The Hartree–Fock weight in 3,4-dimethylenepyrrole, from energy moments

3,4-Dimethylenepyrrole, C₆H₇N, is the planar ring NH–CH–C(CH₂)–C(CH₂)–CH, numbered 1 to 5 in that order, with C6 on C3 and C7 on C4. The ring atoms lie on a circle in the yz plane, with z pointing from its centre to N1 and numbers increasing from +z towards +y, and outside bonds are radial (120° angles within substituents). Its bonds, and their symmetric copies, are N1–C2 = 1.35, C2–C3 = 1.44, C3–C4 = 1.51, C3–C6 = 1.36, N–H = 1.01 and C–H = 1.09 Å. Ĥ is the Coulomb Hamiltonian of 8 π electrons (42 more are frozen) in 7 orbitals: π₁² π₂² π₃² π₄² of Hartree–Fock (RHF) in cc-pVDZ, and the 3 virtual π combinations closest to the STO-3G space. Its rounded integrals define a finite-basis problem, not the continuum one. Energies are in mEh, with totals counted from E(RHF) = −285.624 Eh. The Fock levels are π₁ −580 (50% on N1), π₂ −407 (25% each on C3 and C4), π₃ −360, π₄ −199 (29% each on C2 and C5), π₅ 143 (24% each on C6 and C7), π₆ 327 (20% each on C2 and C5) and π₇ 425 (32% each on C3 and C4). Percentages are uncertified weights of orbitals on atoms and, below, of vectors in excitations i → a of the RHF determinant (only the largest are listed).

ψ is the lowest of 254 ¹A₁ states (in C₂v), with energy E₀. Bound w = |⟨Φ|ψ⟩|², for the RHF determinant Φ, from its Lanczos coefficients a_k (diagonal) and b_k, which encode its energy moments, and a sharp floor under the second level. Bounds are rounded outwards. Widths are taken from the printed bounds; other table entries, intermediate steps and diagnostics use unrounded values.

As exceptions, (V/D)², the share of the variance and the share of the slack come from the printed numbers.

The second ¹A₁ level (34% π₄² → π₅²), rounded down, is β = 133. A verified Cholesky factorization of Ĥ − β plus a rank-one term proves that only ψ lies below it (this step needs the whole matrix, and is not timed below). So w is Φ's whole weight below 133. These are the heaviest excitations in ψ, each with the norm V and mean energy D of its part of ĤΦ, and the first-order weight (V/D)² (all uncertified):
excitation | coupling V | energy D | (V/D)² | weight in ψ
π₄² → π₅² | 73 | 321 | 0.052 | 0.048
π₃ π₄ → π₅ π₆ | 88 | 747 | 0.014 | 0.028
π₂ π₄ → π₅ π₇ | 63 | 762 | 0.0068 | 0.012
π₂ π₃ → π₅ π₇ | 60 | 939 | 0.0041 | 0.0061
π₂ π₃ → π₆ π₇ | 69 | 1120 | 0.0038 | 0.0058

Their V² make up 41% of the variance, b₁² = 249.07². With a₁ = 0, Cantelli's inequality gives w ≥ 133²/(133² + 249.07²) ≈ 0.221. Next, a₂ = 776.38, so the Ritz values are 388.19 ∓ √(388.19² + 249.07²) = −73.03 and 849.41. As E₀ is below the first, averaging (Ĥ − 849.41)² in Φ gives w ≤ (249.07² + 849.41²)/922.44² ≈ 0.921 (Gauss). For the other side, the pivots of the Lanczos matrix minus β start from d₁ = −133, with d₂ = 776.38 − 133 + 249.07²/133 = 1109.8. Closing the chain with a* = β + b₂²/d₂ = 133 + 406.73²/1109.8 = 282.1 makes β an eigenvalue, with the levels −125.2, 133 and 1050.7 (Gauss–Radau) and the lowest eigenvector (1, −0.5028, 0.5021). No spectrum with these moments has less weight below β (Chebyshev–Markov–Stieltjes), so w ≥ 1/(1 + 0.5028² + 0.5021²) ≈ 0.664.

Repeating this for 10 steps (0.6 ms to find a_k and b_k), the lowest levels also enclose E₀ (Lehmann, Ritz). The last column uses the uncertified w = 0.8540:
k | a_k | b_k | d_k | a* | E₀ ≥ | E₀ ≤ | w ≥ | w ≤ | width/(1 − w)
1 | 0 | 249 | −133 | −333 | −466.5 | 0 | 0.221 | 1 | 5.3
2 | 776 | 407 | 1110 | 282 | −125.3 | −73.0 | 0.664 | 0.921 | 1.8
3 | 1208 | 635 | 926 | 569 | −97.4 | −84.6 | 0.799 | 0.888 | 0.61
4 | 1462 | 753 | 893 | 768 | −92.1 | −88.0 | 0.836 | 0.872 | 0.25
5 | 1707 | 861 | 939 | 922 | −90.7 | −89.2 | 0.848 | 0.864 | 0.11
6 | 1782 | 975 | 860 | 1239 | −90.35 | −89.74 | 0.8519 | 0.8593 | 0.051
7 | 2116 | 1015 | 877 | 1308 | −90.24 | −89.99 | 0.8532 | 0.8567 | 0.024
8 | 2065 | 891 | 757 | 1183 | −90.196 | −90.107 | 0.8537 | 0.8552 | 0.010
9 | 1816 | 824 | 633 | 1206 | −90.185 | −90.154 | 0.85390 | 0.85443 | 0.0036
10 | 1850 | 817 | 644 | 1169 | −90.1806 | −90.1711 | 0.85396 | 0.85416 | 0.0014

At k = 3, 62% of the slack is in the lower bound, whose spectrum puts 0.13 at 133. The true second level has 0.025, and the heaviest excited levels have 0.025 at 133 (34% π₄² → π₅²), 0.010 at 289 (16% π₁ → π₅) and 0.027 at 395 (16% π₂ → π₅), uncertified. Lowering β to 21 or −46 would leave w ≥ 0.632 or 0.217. Knowing E₀ = −90.18 would give Eckart's w ≥ 133/223.18 ≈ 0.595, and Gordon's w ≤ 1/(1 + (90.18/249.07)²) ≈ 0.885, and then [0.820, 0.865] at k = 2, [0.846, 0.859] at k = 3 and [0.8519, 0.8559] at k = 4.